Bound states of a network with six attractive vertices and four leads

The wires are BE, CD, FG of length 1; AB, BC, CF, EH, FH of length 2. Half-infinite leads start at B and D (three of them). A continuous ψ has the energy ∫ψ′² + Σαψ(vertex)², with α = −3/2 at C, E and H; α = −1 at A; α = −1/2 at D and G; α = 0 at B and F. Count the levels λ = −κ² below the continuum, and bound them.

Bounds on λ and κ are rounded outwards (lower ones down, upper ones up), and for the supersolution κ coth κℓ is rounded down and κ/sinh κℓ up. Percentages and factors come from the printed bounds, and are rounded up.

For given vertex values, named after the vertices, the least energy is approached with ψ linear on the wires and nearly constant on the leads:

−A²/2 + 2B² + C²/2 + D²/2 + 2F² + G²/2 − H²/2 − AB − BC − 2BE − 2CD − CF − EH − 2FG − FH
= −(1/2)(A + B)² + (1/2)(D − 2C)² + (1/2)(G − 2F)² + (5/2)(B − C/5 − 2E/5)² − (8/5)(C + E/8 + 5F/16)² − (3/8)(E − F/6 + 4H/3)² + (1/6)(F − 7H/2)² − (15/8)H².

With four negative squares, there are exactly four negative levels.

Cutting every wire at its midpoint lowers all levels, and forcing ψ = 0 at a vertex's neighbours raises the lowest. Either way, each attractive vertex is left at the centre of a star, whose κ solves one equation.

vertex | cut star | pinned star
A | κ[tanh(κ)] = 1, κ ≤ 1.2 | κ[coth(2κ)] = 1, κ ≥ 0.957
C | κ[tanh(κ/2) + 2 tanh(κ)] = 3/2, κ ≤ 0.845 | unbound: Σ1/ℓ = 2 ≥ 3/2
D | κ[3 + tanh(κ/2)] = 1/2, κ ≤ 0.163 | unbound: Σ1/ℓ = 1 ≥ 1/2
E | κ[tanh(κ/2) + tanh(κ)] = 3/2, κ ≤ 1.133 | unbound: Σ1/ℓ = 3/2 ≥ 3/2
G | κ[tanh(κ/2)] = 1/2, κ ≤ 1.044 | unbound: Σ1/ℓ = 1 ≥ 1/2
H | κ[2 tanh(κ)] = 3/2, κ ≤ 0.991 | κ[2 coth(2κ)] = 3/2, κ ≥ 0.643

So −1.44 ≤ λ₁ ≤ −0.915.

For given vertex values, the least energy plus κ²∫ψ² is a quadratic form. Its matrix Q has the diagonal α + κ×(leads) + Σκ coth κℓ and the off-diagonals −κ/sinh κℓ. At κ = 0.99, (κ coth κℓ, κ/sinh κℓ) is (1.307, 0.854) for ℓ = 1; (1.028, 0.279) for ℓ = 2. Rounded down and applied to (50, 5, 2, 1, 7, 2, 3, 5), Q gives

A: 0.028×50 − 0.279×5 = 0.005
B: 4.353×5 − 0.279×(50 + 2) − 0.854×7 = 1.279
C: 1.863×2 − 0.279×(5 + 2) − 0.854×1 = 0.919
D: 3.777×1 − 0.854×2 = 2.069
E: 0.835×7 − 0.854×5 − 0.279×5 = 0.18
F: 3.363×2 − 0.279×(2 + 5) − 0.854×3 = 2.211
G: 0.807×3 − 0.854×2 = 0.713
H: 0.556×5 − 0.279×(7 + 2) = 0.269

Such a positive vector with no negative row (a supersolution) makes Q positive semidefinite, so λ₁ ≥ −0.9801. In general Q has one negative pivot for each level below −κ². Take the pivots from A to H.

At κ = 0.986 they are 0.025, 1.20, 1.79, 3.35, 0.197, 3.30, 0.583, 0.107, and at 0.985 the negative one is H's −0.17, so −0.9722 ≤ λ₁ ≤ −0.9702.
At κ = 0.837 they are −0.102, 4.89, 1.50, 2.70, 0.456, 2.93, 0.452, 0.0022, and at 0.836 the negative ones are A's −0.10 and H's −0.0011, so −0.7006 ≤ λ₂ ≤ −0.6988.
At κ = 0.423 they are −0.386, 3.22, 0.725, 0.529, −0.205, 1.74, 0.016, 0.116, and at 0.422 the negative ones are A's −0.39, E's −0.21 and H's −0.023, so −0.17893 ≤ λ₃ ≤ −0.17808.
At κ = 0.288 they are −0.446, 2.93, 0.559, −0.348, −0.069, 7.96, 0.405, 0.0038, and at 0.287 the negative ones are A's −0.45, D's −0.36, E's −0.073 and H's −0.00061, so −0.08295 ≤ λ₄ ≤ −0.08236.

Against those upper bounds, κ² of the deepest cut stars overstates the binding energies by at most 49%, 84%, a factor of 6.2 and a factor of 12, and the supersolution, with κ set just above the numerical ground state's, overstates the first by at most 1.1%.

With R the inverse of the zero-energy form's matrix, changing one α by −1/Rᵥᵥ makes that form singular, and a level passes through zero.

vertex | α | Rᵥᵥ | the count becomes
A | −1 | −32/15 | 3 for α ≥ −17/32 ≈ −0.531
B | 0 | −2/15 | 3 for α ≥ 15/2
C | −3/2 | −8/15 | 3 for α ≥ 3/8 ≈ 0.375
D | −1/2 | −2/15 | 3 for α ≥ 7
E | −3/2 | −14/5 | 3 for α ≥ −8/7 ≈ −1.14
F | 0 | −8/15 | 3 for α ≥ 15/8 ≈ 1.88
G | −1/2 | −2/15 | 3 for α ≥ 7
H | −3/2 | −8/15 | 3 for α ≥ 3/8 ≈ 0.375